Testing the textbook uncertainty estimate for a quartic potential in three dimensions

(a) A particle in three dimensions has H = −∇² + V with V = r⁴/4 − r³/4 + r/4 (ħ²/2m = 1). E₀ is its lowest energy. The kinetic energy here is at least (9/4)/⟨r²⟩. Let C be the minimum over s > 0 of F = 9/(4s²) + V(s). Prove or refute the claim E₀ ≥ C.
(b) As in (a), with V = r⁴/4 − r³/4 + r.
(c) As in (a), with V = r⁴/4 − r³/4 + 4r.

Bounds, including those on C, are rounded outwards (lower ones down, upper ones up). Gaps and percentages come from the rounded numbers as printed.

(a) The ground state has no node, so work among radial states. Here ∇²ψ = ψ″ + 2ψ′/r, with weight r².

Jensen's inequality would settle it if V were convex in r², but r/4 and −r³/4 are concave in it. Here F = s⁴/4 − s³/4 + s/4 + 9/(4s²), and
  s²(F − 44/25) = s⁶/4 − s⁵/4 + s³/4 − 44s²/25 + 9/4 = s(s − 7/5)²(s³/4 + 9s²/20 + 77s/100 + 381/250) + (499/500)(s − 3/2)² + 87s/12500 + 9/2000 ≥ 0
while F(7/5) = 2401/2500 − 343/500 + 7/20 + 225/196 < 1.773. So C is at most that, and at least 44/25 = 1.76.

For real W(r), integrating ‖ψ′ + Wψ‖² by parts gives H = A†A + U, with A = d/dr + W and U = V + div W − W², where div W = W′ + 2W/r (it is enough to treat ψ that vanish near r = 0). As A†A ≥ 0, E₀ ≥ inf U, and a number lies under U if the difference can be written with no negative term. With W = br² + a, U = (1/4 − b²)r⁴ − r³/4 − 2abr² + (4b + 1/4)r − a² + 2a/r, and inf U is largest near a = 0.386 and b = 0.413. For W = 2r²/5 + 2/5,
  div W = 8r/5 + 4/(5r) and W² = 4r⁴/25 + 8r²/25 + 4/25
  U = 9r⁴/100 − r³/4 − 8r²/25 + 37r/20 − 4/25 + 4/(5r)
  r(U − 2) = 9r⁵/100 − r⁴/4 − 8r³/25 + 37r²/20 − 54r/25 + 4/5 = (r − 1)²[(r − 2)²(9r/100 + 17/100) + (3/25)(r − 1)²] + r³/100 ≥ 0
so E₀ ≥ 2. That exceeds C, so the claim is true here.

Upper bound. The mean energy of any trial state is at least E₀. The state ψ = e^(−a²r²/2) has ⟨rⁿ⁺²⟩/⟨rⁿ⟩ = (n + 3)/(2a²) and ⟨r⟩ = 2/(√π·a), and kinetic energy 3a²/2. So ⟨H⟩ = 3a²/2 + 15/(16a⁴) − 1/(√π·a³) + 1/(2√π·a), which has a minimum near a = 0.962, and a = 1 gives E₀ ≤ 3/2 + 15/16 − 1/√π + 1/(2√π) = 39/16 − 1/(2√π) < 2.156.

So 2.000 ≤ E₀ ≤ 2.156, a gap of 7.4% of the zero-point energy. Numerically (uncertified) E₀ ≈ 2.1081. On the same scale the lower bound misses it by 5.1%, and the upper by 2.3%. C ≈ 1.7714 lies below the numerical E₀ by 16% of that scale.

(b) Jensen's inequality would settle it if V were convex in r², but r and −r³/4 are concave in it. Here F = s⁴/4 − s³/4 + s + 9/(4s²), and
  s²(F − 111/40) = s⁶/4 − s⁵/4 + s³ − 111s²/40 + 9/4 = (s − 4/3)²(s⁴/4 + 5s³/12 + 2s²/3 + 55s/27 + 1529/3240) + (s − 319/270)² + 92/6075 ≥ 0
while F(4/3) = 64/81 − 16/27 + 4/3 + 81/64 = 14497/5184 < 2.797. So C is at most that, and at least 111/40 = 2.775.

With W = kr² + br + a, U = (1/4 − k²)r⁴ − (2bk + 1/4)r³ − (2ak + b²)r² + (−2ab + 4k + 1)r + 3b − a² + 2a/r, and inf U is largest near a = 0.194, b = 0.485 and k = 0.243. For W = r²/4 + 9r/20 + 9/40,
  div W = r + 27/20 + 9/(20r) and W² = r⁴/16 + 9r³/40 + 63r²/200 + 81r/400 + 81/1600
  U = 3r⁴/16 − 19r³/40 − 63r²/200 + 719r/400 + 2079/1600 + 9/(20r)
  r(U − 117/40) = 3r⁵/16 − 19r⁴/40 − 63r³/200 + 719r²/400 − 2601r/1600 + 9/20 = (r − 7/10)²[(3/16)r(r − 3/2)² + (7/20)(r − 901/560)² + 8487/896000] + 39r/32000 + 281/200000 ≥ 0
so E₀ ≥ 117/40 = 2.925. That exceeds C, so the claim is true here.

Upper bound. The state ψ = e^(−a²r²/2) has ⟨rⁿ⁺²⟩/⟨rⁿ⟩ = (n + 3)/(2a²) and ⟨r⟩ = 2/(√π·a), and kinetic energy 3a²/2. So ⟨H⟩ = 3a²/2 + 15/(16a⁴) − 1/(√π·a³) + 2/(√π·a), which has a minimum near a = 1.01, and a = 1 gives E₀ ≤ 3/2 + 15/16 − 1/√π + 2/√π = 39/16 + 1/√π < 3.002.

So 2.925 ≤ E₀ ≤ 3.002, a gap of 2.6% of the zero-point energy. Numerically (uncertified) E₀ ≈ 2.9856. On the same scale the lower bound misses it by 2.0%, and the upper by 0.55%. C ≈ 2.7952 lies below the numerical E₀ by 6.4% of that scale.

(c) Jensen's inequality would settle it if V were convex in r², but 4r and −r³/4 are concave in it. Here F = s⁴/4 − s³/4 + 4s + 9/(4s²), and
  s²(F − 156/25) = s⁶/4 − s⁵/4 + 4s³ − 156s²/25 + 9/4 = (s − 1)²(s⁴/4 + s³/4 + s²/4 + 17s/4 + 11/16) + (529/400)(s − 25/23)² ≥ 0
while F(1) = 1/4 − 1/4 + 4 + 9/4 = 25/4 = 6.25. So C is at most that, and at least 156/25 = 6.24.

The state ψ = e^(−a²r²/2) has ⟨rⁿ⁺²⟩/⟨rⁿ⟩ = (n + 3)/(2a²) and ⟨r⟩ = 2/(√π·a), and kinetic energy 3a²/2. So ⟨H⟩ = 3a²/2 + 15/(16a⁴) − 1/(√π·a³) + 8/(√π·a), which has a minimum near a = 1.22, and a = 5/4 gives E₀ ≤ 75/32 + 48/125 − 64/(125√π) + 32/(5√π) < 6.050. That is less than C, so the claim is false.

A valid lower bound. With W = br + a, U = r⁴/4 − r³/4 − b²r² + (4 − 2ab)r + 3b − a² + 2a/r, and inf U is largest near a = 0.236 and b = 1.27. For W = 31r/25 + 13/50,
  div W = 93/25 + 13/(25r) and W² = 961r²/625 + 403r/625 + 169/2500
  U = r⁴/4 − r³/4 − 961r²/625 + 2097r/625 + 9131/2500 + 13/(25r)
  r(U − 119/20) = r⁵/4 − r⁴/4 − 961r³/625 + 2097r²/625 − 1436r/625 + 13/25 = (r − 3/5)²[(1/4)r(r − 3/2)² + (4/5)(r − 4/3)² + 97r/30000 + 1/45] + 1309r²/112500 + 13r/187500 ≥ 0
so E₀ ≥ 119/20 = 5.95.

So 5.950 ≤ E₀ ≤ 6.050, a gap of 1.7% of the zero-point energy. Numerically (uncertified) E₀ ≈ 6.0413. On the same scale the lower bound misses it by 1.5%, and the upper by 0.14%. C ≈ 6.2479 lies above the numerical E₀ by 3.4% of that scale.